Smearing bounds for an electron gas in two bands

Point charges Z fill space on a rigid background of charge density −3/(4πr_s³), with Coulomb forces, in Hartree units. We bound the ground-state energy per particle, ε, at r_s = 0.4, 3, 8 and 80.

Species | Fixed share | Z | Principal masses | Statistics
A | 0.1 | 1 | 1, 1, 20 | Fermi, eight flavours
B | 0.9 | 1 | 4, 4, 8 | Fermi, six flavours

Bounds are rounded outwards (lower ones down, upper ones up) unless marked ≈, and each species' trial energy is rounded up. Gaps come from the printed numbers.

Following Lieb and Narnhofer, smear each charge over a radius R, with a share Q(y) of it within yR. By Newton's theorem that lowers the repulsion, and with the self-energies Z²α/R added the electrostatic energy is positive. Here α = (1 + ∫₀¹Q²/y² dy)/2. The background costs ZβR²/(2r_s³) more, with β = ∫₀¹y² dQ. The best R = r_s∛(Zα/β) bounds the potential energy by −cZ^(5/3)/r_s, where c = (3/2)∛(α²β).

(a) The density ∝ (1 + 5y²)(1 − y⁴)/y has Q = (12/23)y² + (30/23)y⁴ − (4/23)y⁶ − (15/23)y⁸, so Q²/y² = (144/529)y² + (720/529)y⁴ + (804/529)y⁶ − (600/529)y⁸ − (884/529)y¹⁰ + (120/529)y¹² + (225/529)y¹⁴. Then 2α = 1 + 48/529 + 144/529 + 804/3703 − 200/1587 − 884/5819 + 120/6877 + 15/529 = 2141312/1588587, and β = 6/23 + 20/23 − 3/23 − 12/23 = 11/23. So ∛(α/β) = 1.121 and c ≤ 0.9018.

(b) The density ∝ (1 + 3y²)(1 − y)/y has Q = (30/19)y² − (20/19)y³ + (45/19)y⁴ − (36/19)y⁵, so Q²/y² = (900/361)y² − (1200/361)y³ + (3100/361)y⁴ − (3960/361)y⁵ + (3465/361)y⁶ − (3240/361)y⁷ + (1296/361)y⁸. Then 2α = 1 + 300/361 − 300/361 + 620/361 − 660/361 + 495/361 − 405/361 + 144/361 = 555/361, and β = 15/19 − 12/19 + 30/19 − 180/133 = 51/133. So ∛(α/β) = 1.261 and c ≤ 0.9145.

(c) The density ∝ (1 + y) has Q = (4/7)y³ + (3/7)y⁴, so Q²/y² = (16/49)y⁴ + (24/49)y⁵ + (9/49)y⁶. Then 2α = 1 + 16/245 + 4/49 + 9/343 = 2012/1715, and β = 12/35 + 2/7 = 22/35. So ∛(α/β) = 0.9772 and c ≤ 0.9004.

The uniform ball has α = β = 3/5 and c = 9/10, the best of these. Ideal Fermi seas, with the masses' geometric mean, bound the kinetic energy by (0.1 × 0.034804 + 0.9 × 0.098255)/r_s² ≈ 0.091910/r_s². From above, fermions take the best of a Fermi sea, a polarized one and a polarized determinant of Gaussians on a bcc lattice. The species are either mixed but independent, or apart in neutral domains, and the table has each one's energy per particle.

r_s | 0.4 | 3 | 8 | 80
ε ≥, (a) | −1.681 | −0.2904 | −0.1113 | −0.01126
ε ≥, (b) | −1.712 | −0.2947 | −0.1129 | −0.01142
ε ≥, (c) | −1.677 | −0.2900 | −0.1112 | −0.01125
ε ≥, uniform balls | −1.676 | −0.2898 | −0.1111 | −0.01124
A mixed | −0.063 (sea) | −0.0637 (crystal) | −0.0346 (crystal) | −0.00465 (crystal)
B mixed | −0.144 (sea) | −0.1640 (crystal) | −0.0794 (crystal) | −0.00990 (crystal)
ε ≤, mixed | −0.135 | −0.1539 | −0.0749 | −0.00937
A apart | 0.406 (sea) | −0.0893 (polarized) | −0.0575 (crystal) | −0.00946 (crystal)
B apart | −0.127 (sea) | −0.1675 (crystal) | −0.0816 (crystal) | −0.01024 (crystal)
ε ≤, apart | −0.073 | −0.1596 | −0.0791 | −0.01016
best gap/(0.9/r_s) | 68% | 43% | 28% | 9.6%